Three proposed lower bounds for Lv⁵⁷⁺

In atomic units and in the continuum, 59 electrons around a fixed charge 116 have H = Σ (pᵢ²/2 − 116/rᵢ) + Σ 1/rᵢⱼ, with 1711 pairs. E is the lowest energy.
Test these claims.
(a) Bazley's projection gives a pair a repulsion of at least 1856/35, from ⟨r₁₂⟩ = 35/1856. With 1711 pairs added to the bare shells, E ≥ −6728·(2 + 8/4 + 18/9 + 31/16) + 1711·1856/35.
(b) Two electrons in the bare 1s orbital repel by at least 1856/35, from ⟨r₁₂⟩ = 35/1856. Adding that to the bare shells, E ≥ −6728·(2 + 8/4 + 18/9 + 31/16) + 1856/35.
(c) The shells hold 2, 8, 18, 31. Drop the repulsion within each shell, and let the lower shells screen the nucleus: E ≥ −2·116²/2 − 8·114²/8 − 18·106²/18 − 31·88²/32.

Final and intermediate bounds are rounded outwards (lower ones down, upper ones up). Gaps come from the printed bounds.

1. A trial state. For this bound, take the filling 1s² 2p⁶ 2s² 3d¹⁰ 3s² 3p⁶ 4f¹⁴ 4s² 4p⁶ 4d⁹, which needn't be the atom's own. Average over determinants and drop exchange. By Newton's theorem each pair repels by at most ⟨1/r⟩ of its later member, so each subshell sees a point charge Z* and can be hydrogenic. Within a nodeless one there is a further factor 1 − C(4n, 2n)/16ⁿ, at most 5/8 for 1s, 0.73 for 2p, 0.78 for 3d and 0.81 for 4f. Some combination of hydrogenic 3d and 4d is orthogonal to the 3d already chosen, and serves as 4d with energy at most −Z*²/32; likewise for 2s, 3s, 3p, 4s and 4p.
1s²: Z* = 116 − 5/16 = 115.6875, energy −2·115.6875²/2 ≤ −13383
2p⁶: Z* = 116 − 2 − 2.5·0.73 = 112.175, energy −6·112.175²/8 ≤ −9437
2s²: Z* = 116 − 8 − 0.5 = 107.5, energy −2·107.5²/8 ≤ −2889
3d¹⁰: Z* = 116 − 10 − 4.5·0.78 = 102.49, energy −10·102.49²/18 ≤ −5835
3s²: Z* = 116 − 20 − 0.5 = 95.5, energy −2·95.5²/18 ≤ −1013
3p⁶: Z* = 116 − 22 − 2.5 = 91.5, energy −6·91.5²/18 ≤ −2790
4f¹⁴: Z* = 116 − 28 − 6.5·0.81 = 82.735, energy −14·82.735²/32 ≤ −2994
4s²: Z* = 116 − 42 − 0.5 = 73.5, energy −2·73.5²/32 ≤ −337
4p⁶: Z* = 116 − 44 − 2.5 = 69.5, energy −6·69.5²/32 ≤ −905
4d⁹: Z* = 116 − 50 − 4 = 62, energy −9·62²/32 ≤ −1081
The sum is −40664, and rounding up, E ≤ −40660.

2. A bound that holds. Without repulsion the levels −6728/n² fill as 2, 8, 18, 31, so E ≥ −6728·(2 + 8/4 + 18/9 + 31/16) = −106807/2 ≥ −53410.

3. The claims.
(a) comes to 37320 (rounded down), and is false: the trial state lies at least 77980 below it. The projection only counts pairs with both electrons in 1s, and at most one of the 1711 is there.
(b) comes to −53360 (rounded down), and is sound. Bazley's projection gives Σ 1/rᵢⱼ ≥ (1856/35)n↑n↓ for the 1s occupations, and avoiding it by a move to n = 4 costs 12615/2.
(c) comes to −45190, which the bounds here don't decide. The argument fails. A point charge at the nucleus can repel more than the electron that it stands for: 1/r₁₂ ≥ 1/r₂ fails whenever electron 1 is on the far side.

Result: −53360 ≤ E ≤ −40660. Relative to the trial state's total binding, 40660, the gaps are 31.4% (no repulsion) and 31.2% (claim (b)).